A sum of squares for two coupled anharmonic coordinates

(a) A particle in two dimensions has H = −∇² + V with V = x⁴/4 + x²y² + y⁴/2 + 2y² (ħ²/2m = 1). E₀ is its lowest energy. Enclose E₀ between a sum of squares and a Gaussian.
(b) As in (a), with V = 4x⁴ + x²y² + y⁴/2 + 2y².
(c) As in (a), with V = 9x⁴ + x²y² + y⁴/2 + 2y².

Bounds are rounded outwards (lower ones down, upper ones up). Gaps and percentages come from the rounded numbers as printed.

(a) For any real vector field W, H = ΣAᵢ†Aᵢ + U with Aᵢ = ∂ᵢ + Wᵢ and U = V + div W − |W|². So E₀ ≥ min U.

W = (2x/3, 2y/3) has div W = 4/3 and |W|² = 4x²/9 + 4y²/9, so
  U = x⁴/4 + x²y² + y⁴/2 − 4x²/9 + 14y²/9 + 4/3
    = (1/4)(x² − 8/9)² + (1/2)(y² − 4/9)² + x²y² + 2y² + 28/27
and E₀ ≥ 28/27 > 1.037.

W = (4x/5, 17y/10) has div W = 5/2 and |W|² = 16x²/25 + 289y²/100, so
  U = x⁴/4 + x²y² + y⁴/2 − 16x²/25 − 89y²/100 + 5/2
    = (1/4)(x² + 5y²/4 − 32/25)² + (7/64)(y² − 12/25)² + 3x²y²/8 + 3y²/200 + 5163/2500
and E₀ ≥ 5163/2500 > 2.065.

Upper bound. Let ψ² be Gaussian with variances (α, β) and mean 0, so that its kinetic energy is 1/(4α) + 1/(4β). Here ⟨V⟩ = 3α²/4 + αβ + 3β²/2 + 2β. With α = 1/2 and β = 1/4, E₀ ≤ (1/2 + 1) + (3/16 + 1/8 + 3/32 + 1/2) = 77/32 < 2.407.

So 2.065 ≤ E₀ ≤ 2.407, a gap of 14% of the zero-point energy. Numerically (uncertified) E₀ ≈ 2.3821. On the same scale the lower bounds 1.037 and 2.065 miss it by 56% and 13%, and the upper by 1.0%.

(b) W = (5x/3, 5y/3) has div W = 10/3 and |W|² = 25x²/9 + 25y²/9, so
  U = 4x⁴ + x²y² + y⁴/2 − 25x²/9 − 7y²/9 + 10/3
    = 4(x² + y²/8 − 25/72)² + (7/16)(y² − 31/63)² + 3113/1134
and E₀ ≥ 3113/1134 > 2.74.

Upper bound. Here ⟨V⟩ = 12α² + αβ + 3β²/2 + 2β. With α = 1/5 and β = 3/10, E₀ ≤ (5/4 + 5/6) + (12/25 + 3/50 + 27/200 + 3/5) = 403/120 < 3.36.

So 2.74 ≤ E₀ ≤ 3.36, a gap of 19% of the zero-point energy. Numerically (uncertified) E₀ ≈ 3.313. On the same scale the lower bound misses it by 17%, and the upper by 1.4%.

(c) W = (3x/2, 3y/2) has div W = 3 and |W|² = 9x²/4 + 9y²/4, so
  U = 9x⁴ + x²y² + y⁴/2 − 9x²/4 − y²/4 + 3
    = 9(x² + y²/18 − 1/8)² + (17/36)(y² − 9/68)² + 1551/544
and E₀ ≥ 1551/544 > 2.85.

W = (2x, 3y/2) has div W = 7/2 and |W|² = 4x² + 9y²/4, so
  U = 9x⁴ + x²y² + y⁴/2 − 4x² − y²/4 + 7/2
    = 9(x² + y²/18 − 2/9)² + (17/36)(y² − 1/34)² + 831/272
and E₀ ≥ 831/272 > 3.05.

Upper bound. Here ⟨V⟩ = 27α² + αβ + 3β²/2 + 2β. With α = 1/6 and β = 1/3, E₀ ≤ (3/2 + 3/4) + (3/4 + 1/18 + 1/6 + 2/3) = 35/9 < 3.89.

So 3.05 ≤ E₀ ≤ 3.89, a gap of 22% of the zero-point energy. Numerically (uncertified) E₀ ≈ 3.821. On the same scale the lower bounds 2.85 and 3.05 miss it by 25% and 20%, and the upper by 1.8%.